Choosing moments to bound the energy of quinoxaline in the Hubbard model

The molecule is C₈H₆N₂, with the SMILES c1ccc2nccnc2c1. Its 10 heavy atoms, numbered in that order, have one π orbital each, and the 11 bonds are 1–2–…–10, 1–10 and 4–9. The Hamiltonian is H = −t Σ hᵢⱼ + Σ εᵢnᵢ + U Σ nᵢ↑nᵢ↓, where hᵢⱼ = Σσ (c†ᵢσ cⱼσ + h.c.) hops along a bond. Here t = 1 and U = 2, so energies are in units of t. The site energy εᵢ is −0.5 on nitrogens 5 and 8, and 0 elsewhere.

E₀ is the lowest energy of this finite lattice model with 10 π electrons. Which of 12 families of constraints raise a lower bound on it most cheaply?

Bounds are rounded outwards (lower ones down, upper ones up), and in the table of candidates, shares between 1.5% and 2% are rounded down. Unless stated otherwise, gaps and percentages come from the printed numbers.

The Hückel levels are −2.414, −1.686, −1.515, −1, −0.764, 0.414, 1, 1.186, 1.550 and 2.229, so 10 free electrons close a shell below a gap of 1.178, at a total of −14.76. With the interaction, the best determinant found gives E₀ ≤ −9.735, and a Lanczos vector of spin 0 over 63,504 determinants gives E₀ ≤ −10.392. Their difference, 0.657, serves as the correlation energy.

A ground state makes the matrix ⟨A†B⟩ positive semidefinite for A, B in any list of operators, and has ⟨A†(Σnᵢ − 10)⟩ = 0, so the least ⟨H⟩ under these conditions is a lower bound. The first list has 1, cᵢσ, nᵢ, nᵢ↑nᵢ↓, cᵢ↑cᵢ↓, the spins Sᵢ and their adjoints. Averaging over spin rotations and the symmetry (1↔2, 3↔10, 4↔9, 5↔8, 6↔7) leaves 180 unknown moments, and the bound is −14.684. No state has the optimal moments found. They make atom 1 empty, single and double with probabilities p₀ = 0.000, p₁ = 1.000 and p₂ = 0.000, for which Cauchy–Schwarz limits √(⟨h₁₂⟩² + ⟨h₁,₁₀⟩²) to √(8p₁)(√p₀ + √p₂) = 0.00, yet they have √(1.206² + 1.449²) = 1.89.

At atom 4 the equations of motion are
  [c₄↑, H] = −c₃↑ − c₅↑ − c₉↑ + 2n₄↓c₄↑,
  [n₄↓c₄↑, H] = 2n₄↓c₄↑ − (n₄↓c₃↑ − S⁻₄c₃↓ + c†₃↓c₄↑c₄↓) − (n₄↓c₅↑ − S⁻₄c₅↓ + c†₅↓c₄↑c₄↓) − (n₄↓c₉↑ − S⁻₄c₉↓ + c†₉↓c₄↑c₄↓).
They suggest some of these 12 candidates, each taken together with adjoints, spin-rotated images and i ↔ j:
- Hubbard operators: nᵢ↓cᵢ↑ on the 10 atoms
- bond hops: c†ᵢσ cⱼσ′ on the 11 bonds
- bond pairs: cᵢσ cⱼσ′ on the 11 bonds
- spin-dressed electrons: Sᶻᵢcⱼ↑ + S⁻ᵢcⱼ↓ on the 11 bonds
- charge-dressed electrons: nᵢcⱼ↑ on the 11 bonds
- pair-dressed holes: c†ⱼ↓cᵢ↑cᵢ↓ on the 11 bonds
- assisted hops: Σσ (nᵢ,−σ − ½)c†ᵢσ cⱼσ on the 11 bonds
- spin-dressed Hubbard operators: Sᶻᵢ(nⱼ↓ − ½)cⱼ↑ + S⁻ᵢ(nⱼ↑ − ½)cⱼ↓ on the 11 bonds
- distant spin dressings: Sᶻᵢcₖ↑ + S⁻ᵢcₖ↓ on the 14 pairs i, k two bonds apart
- distant charge dressings: nᵢcₖ↑ on the 14 pairs i, k two bonds apart
- two-site density matrices: ρ ⪰ 0 on the 11 bonds
- three-site density matrices: ρ ⪰ 0 on the 14 connected triples

Each round tries every candidate left. The table gives the share of the remaining gap that it closes, and in brackets the moments that it adds. Of those that close at least 2% and a third of the round's largest share, the best per added moment is kept. A row ends when its family is kept. We stop after five rounds. Figures for sets whose bounds aren't printed use unrounded values.

candidate | round 1 | round 2 | round 3 | round 4 | round 5
Hubbard operators | 91% (70)
bond hops | 81% (260) | 0% (249) | 4% (228) | 3% (196) | 4% (196)
bond pairs | 42% (117) | 0% (106) | 0% (99) | 0% (99) | 0% (99)
spin-dressed electrons | 0% (213) | 54% (283)
charge-dressed electrons | 55% (213) | 23% (283) | 5% (454) | 9% (647) | 5% (825)
pair-dressed holes | 45% (199) | 9% (276) | 1.5% (447) | 4% (636) | 2% (814)
assisted hops | 38% (443) | 0% (418) | 0.1% (418) | 0% (418) | 0.2% (390)
spin-dressed Hubbard operators | 0% (241) | 24% (283) | 20% (419) | 44% (645)
distant spin dressings | 0% (308) | 23% (381) | 33% (615)
distant charge dressings | 0% (298) | 7% (371) | 10% (624) | 5% (832) | 13% (1044)
two-site density matrices | 29% (18) | 0% (0) | 0.1% (0) | <0.1% (0) | 1% (0)
three-site density matrices | 68% (515) | 14% (476) | 7% (399) | 4% (371) | 14% (294)

round | added | moments | largest block | seconds for the kept set | E₀ ≥ | gap/correlation energy
1 | Hubbard operators | 250 | 10 | 0.2 | −10.761 | 56%
2 | spin-dressed electrons | 533 | 21 | 0.7 | −10.561 | 26%
3 | distant spin dressings | 1148 | 35 | 3.6 | −10.506 | 17%
4 | spin-dressed Hubbard operators | 1793 | 46 | 8.2 | −10.456 | 9.7%
5 | three-site density matrices | 2087 | 46 | 14 | −10.447 | 8.4%

The spin-dressed electrons work together with the Hubbard operators: they raise the bound by under 0.001 in round 1, but by 0.200 in round 2. Once the Hubbard operators are in, the gain from bond hops falls from 3.462 to under 0.001. Leaving one family out of the final set multiplies its gap by 4.6 (Hubbard operators), 1.93 (spin-dressed electrons), 1.99 (distant spin dressings), 2.0 (spin-dressed Hubbard operators) and 1.16 (three-site density matrices).

Here are some uncertified moments of the optima found, beside the symmetry-averaged trial state's. Spin correlations are left out where the energy needn't fix them yet.

moment | round 1 | round 2 | round 5 | trial state
⟨n₁⟩ | 0.992 | 0.990 | 0.991 | 0.991
⟨n₃⟩ | 0.992 | 0.993 | 0.995 | 0.996
⟨n₄⟩ | 0.971 | 0.974 | 0.974 | 0.974
⟨n₅⟩ | 1.089 | 1.091 | 1.090 | 1.091
⟨n₆⟩ | 0.955 | 0.953 | 0.950 | 0.948
⟨n₁↑n₁↓⟩ | 0.149 | 0.163 | 0.171 | 0.176
⟨n₃↑n₃↓⟩ | 0.140 | 0.159 | 0.171 | 0.176
⟨n₄↑n₄↓⟩ | 0.156 | 0.172 | 0.181 | 0.185
⟨n₅↑n₅↓⟩ | 0.196 | 0.213 | 0.223 | 0.228
⟨n₆↑n₆↓⟩ | 0.132 | 0.146 | 0.152 | 0.157
⟨h₁₂⟩ | 1.167 | 1.152 | 1.137 | 1.135
⟨h₁,₁₀⟩ | 1.305 | 1.339 | 1.359 | 1.376
⟨h₃₄⟩ | 1.059 | 1.059 | 1.059 | 1.049
⟨h₄₅⟩ | 1.060 | 1.059 | 1.060 | 1.050
⟨h₄₉⟩ | 0.976 | 0.995 | 1.006 | 1.027
⟨S₁·S₂⟩ | – | −0.231 | −0.204 | −0.192
⟨S₁·S₁₀⟩ | – | −0.304 | −0.293 | −0.288
⟨S₃·S₄⟩ | – | −0.192 | −0.172 | −0.158
⟨S₄·S₅⟩ | – | −0.191 | −0.171 | −0.158

The mean occupations per one-electron orbital, each rounded on its own, are:

level | round 1 | round 2 | round 5 | trial state
−2.414 | 1.976 | 1.971 | 1.969 | 1.966
−1.686 | 1.953 | 1.954 | 1.955 | 1.951
−1.515 | 1.935 | 1.941 | 1.946 | 1.944
−1.000 | 1.881 | 1.914 | 1.926 | 1.944
−0.764 | 1.791 | 1.851 | 1.880 | 1.913
0.414 | 0.235 | 0.156 | 0.123 | 0.089
1.000 | 0.094 | 0.077 | 0.069 | 0.054
1.186 | 0.068 | 0.059 | 0.056 | 0.057
1.550 | 0.044 | 0.046 | 0.045 | 0.049
2.229 | 0.023 | 0.030 | 0.031 | 0.033

With the multipliers checked in interval arithmetic, the families kept give −10.447 ≤ E₀ ≤ −10.392. For other values of U, here is the bracket with the first list and Hubbard operators, and the share of it that one more family closes.

U | 1 | 4 | 8 | 16
E₀ ≤ | −12.407 | −7.403 | −4.580 | −2.853
E₀ ≥ | −12.516 | −8.309 | −5.683 | −3.617
bond hops | 0% | 0% | 0% | 0%
bond pairs | 0% | 0% | 0% | 0%
spin-dressed electrons | 53% | 51% | 51% | 54%
charge-dressed electrons | 25% | 21% | 19% | 16%
pair-dressed holes | 10% | 7% | 5% | 2%
assisted hops | 0% | 0% | 0% | 0%
spin-dressed Hubbard operators | 23% | 29% | 47% | 57%
distant spin dressings | 24% | 20% | 16% | 10%
distant charge dressings | 10% | 3% | 1% | 0.1%
two-site density matrices | 0% | 0% | 0% | 0%
three-site density matrices | 11% | 18% | 31% | 45%